Lower bounds from smaller clusters, for t μ⁺ d̄ μ⁻

Four point charges move in continuous three-dimensional space, with H = Σ pᵢ²/2mᵢ + Σᵢ<ⱼ qᵢqⱼ/rᵢⱼ and ħ = 1. Particles 1 to 4 are t, d̄, μ⁺, μ⁻, with charges +1, −1, +1, −1 and masses 26.58, 17.75, 1, 1 in muon masses, so that energies are in muonic hartree. Only Coulomb forces act, and nothing decays. E is the bottom of the spectrum, at zero total momentum. Labels such as 12 name groups of particles. Bound E by splitting H.

Bounds are rounded outwards (lower ones down, upper ones up), with the hydrogen molecules' inverse masses rounded down. Gaps, and percentages of them, come from the printed numbers.

If H is split into pieces, E is at least the sum of their ground energies. An attraction −g/r with kinetic energy νk²/2, where the momentum k is conjugate to the separation, has the ground energy −g²/(2ν). An isolated pair has ν = 1/mᵢ + 1/mⱼ:
attracting pairs | g | ν | energy alone
12 | 1 | 1/26.58 + 1/17.75 | −5.321
14 | 1 | 1/26.58 + 1 | −0.4819
23 | 1 | 1/17.75 + 1 | −0.4733
34 | 1 | 2 | −0.25

Drop the repulsions (13, 24) and divide each particle's kinetic energy equally among its attractions. Rounded down, the pairs get ν₁₂ = 0.04698; ν₁₄ = 0.5188; ν₂₃ = 0.5281; ν₃₄ = 1, so E ≥ −½[1/0.04698 + 1/0.5188 + 1/0.5281 + 1/1] ≥ −13.054. Better, particle 1 gives all to 12; 2 gives all to 12; 3 gives 0.67 to 23 and 0.33 to 34; 4 gives 0.67 to 14 and 0.33 to 34. Then ν₁₂ = 0.09396; ν₁₄ = ν₂₃ = 0.67; ν₃₄ = 0.66, and E ≥ −½[1/0.09396 + 2 × 1/0.67 + 1/0.66] ≥ −7.572.

At zero total momentum p₁ can be eliminated, and any combination Σcₙpₙ with cⱼ − cᵢ = 1 (and c₁ = 0) is conjugate to the separation of i and j. A semidefinite program picks
k₁₂ = p₂ + 0.455p₃ + 0.371p₄, ν₁₂ = 0.0937
k₁₄ = 0.006p₂ + 0.179p₃ + p₄, ν₁₄ = 0.758
k₂₃ = −0.008p₂ + 0.992p₃ + 0.172p₄, ν₂₃ = 0.76
k₃₄ = −0.001p₂ − 0.501p₃ + 0.499p₄, ν₃₄ = 0.973
To three decimals, Σνk² is 0.094p₂² + 1.036p₃² + 1.036p₄² + 0.076p₂·p₃ + 0.076p₂·p₄ + 0.076p₃·p₄, and twice the kinetic energy is 0.094p₂² + 1.038p₃² + 1.038p₄² + 0.075p₂·p₃ + 0.075p₂·p₄ + 0.075p₃·p₄. Unrounded, the latter minus the former is positive semidefinite. So E ≥ −½[1/0.0937 + 1/0.758 + 1/0.76 + 1/0.973] ≥ −7.168.

A triple can also keep part of a repulsion. Each takes a positive part of the kinetic form, which fixes its three ν (rounded here, with their shares of the isolated values; the rest of each is spent in triples that lack that pair). Its energy is at least inf (hφ)/φ for its Hamiltonian h and any φ > 0 (Barta). Here log φ is a polynomial of 255 terms in compactified distances, and Bernstein expansions verify the infimum. With optimized shares:
124: potential −0.52/r₁₂ − 0.91/r₁₄ + 0.88/r₂₄, with ν₁₂ = 0.04886 (52%), ν₁₄ = 0.23448 (23%), ν₂₄ = 0.19667 (19%). Its pair 12 alone would have −2.767, and the triple is above −2.7757.
123: potential −0.48/r₁₂ − 0.9/r₂₃ + 0.9/r₁₃, with ν₁₂ = 0.04510 (48%), ν₂₃ = 0.23100 (22%), ν₁₃ = 0.17446 (17%). Its pair 12 alone would have −2.554, and the triple is above −2.5579.
234: potential −0.1/r₂₃ − 0.5/r₃₄ + 0.12/r₂₄, with ν₂₃ = 0.4094 (39%), ν₃₄ = 1.0000 (50%), ν₂₄ = 0.2080 (20%). Its pair 34 alone would have −0.1250, and the triple is above −0.1252.
134: potential −0.09/r₁₄ − 0.5/r₃₄ + 0.1/r₁₃, with ν₁₄ = 0.4206 (41%), ν₃₄ = 1.0000 (50%), ν₁₃ = 0.2192 (21%). Its pair 34 alone would have −0.1250, and the triple is above −0.1252.
So E ≥ −2.7757 − 2.5579 − 0.1252 − 0.1252 ≥ −5.584.

Alternatively, keep all six forces. At each distance R of its nuclei, a hydrogen molecule's electrons lie above the clamped curve W(R), which includes 1/R and is bounded below separately. Let −ε(s) be the resulting lower bound on the nuclear motion sk²/2 + W, so that ε(0) = 1.1746. Let 2 and 4 play the molecule's electrons, with an inverse mass of at least a = 0.05633, and keep only the relative motion of 1 and 3, whose inverse masses, rounded down, add up to ν = 1.03762. Scaling gives s = ν/a ≥ 18, and E ≥ −ε/a = −1.0118/0.05633 ≥ −17.963. Better, give a share θ of the whole potential to this molecule, with a = 0.05633, and the rest to a second, of opposite charges, in which 1 and 3 play the electrons, with inverse mass b = 0.03762. What is left lets the nuclei vibrate with s = (1.03762 − 2b)/a ≥ 17 and (1.05633 − 2a)/b ≥ 25. So E ≥ −1.0118θ²/a − 1.0118(1 − θ)²/b, whose maximum, near θ = 0.600, is at least −10.770. The value ε = 1.0118 isn't set by the well, but is all that is proved about W beyond R = 170.

From above, the separately calculated fragments 12 + 34 give E ≤ −5.571, which 200 correlated Gaussians don't improve. Relative to that energy:
pieces | E ≥ | gap | seconds
pairs, equal shares | −13.054 | 134% | –
pairs, tuned shares | −7.572 | 36% | –
pairs, mixed momenta | −7.168 | 29% | 0.06
triples | −5.584 | 0.23% | 73
one hydrogen molecule | −17.963 | 222% | –
two hydrogen molecules | −10.770 | 93% | –
Thus −5.584 ≤ E ≤ −5.571, from the row for triples. Triples close 99% of the gap that pairs leave.

The rest is uncertified. The triples' own trial energies add up to −5.571, so all of their gap could come from bounding them, and not from the splitting. With the repulsions dropped, the best triples would give about −7.09. The last column is the loss, relative to |E|, of the best splitting without that triple and its copies.
triple | loss without it
124 | 6.5%
123 | 6.5%
234 | under 0.5%
134 | under 0.5%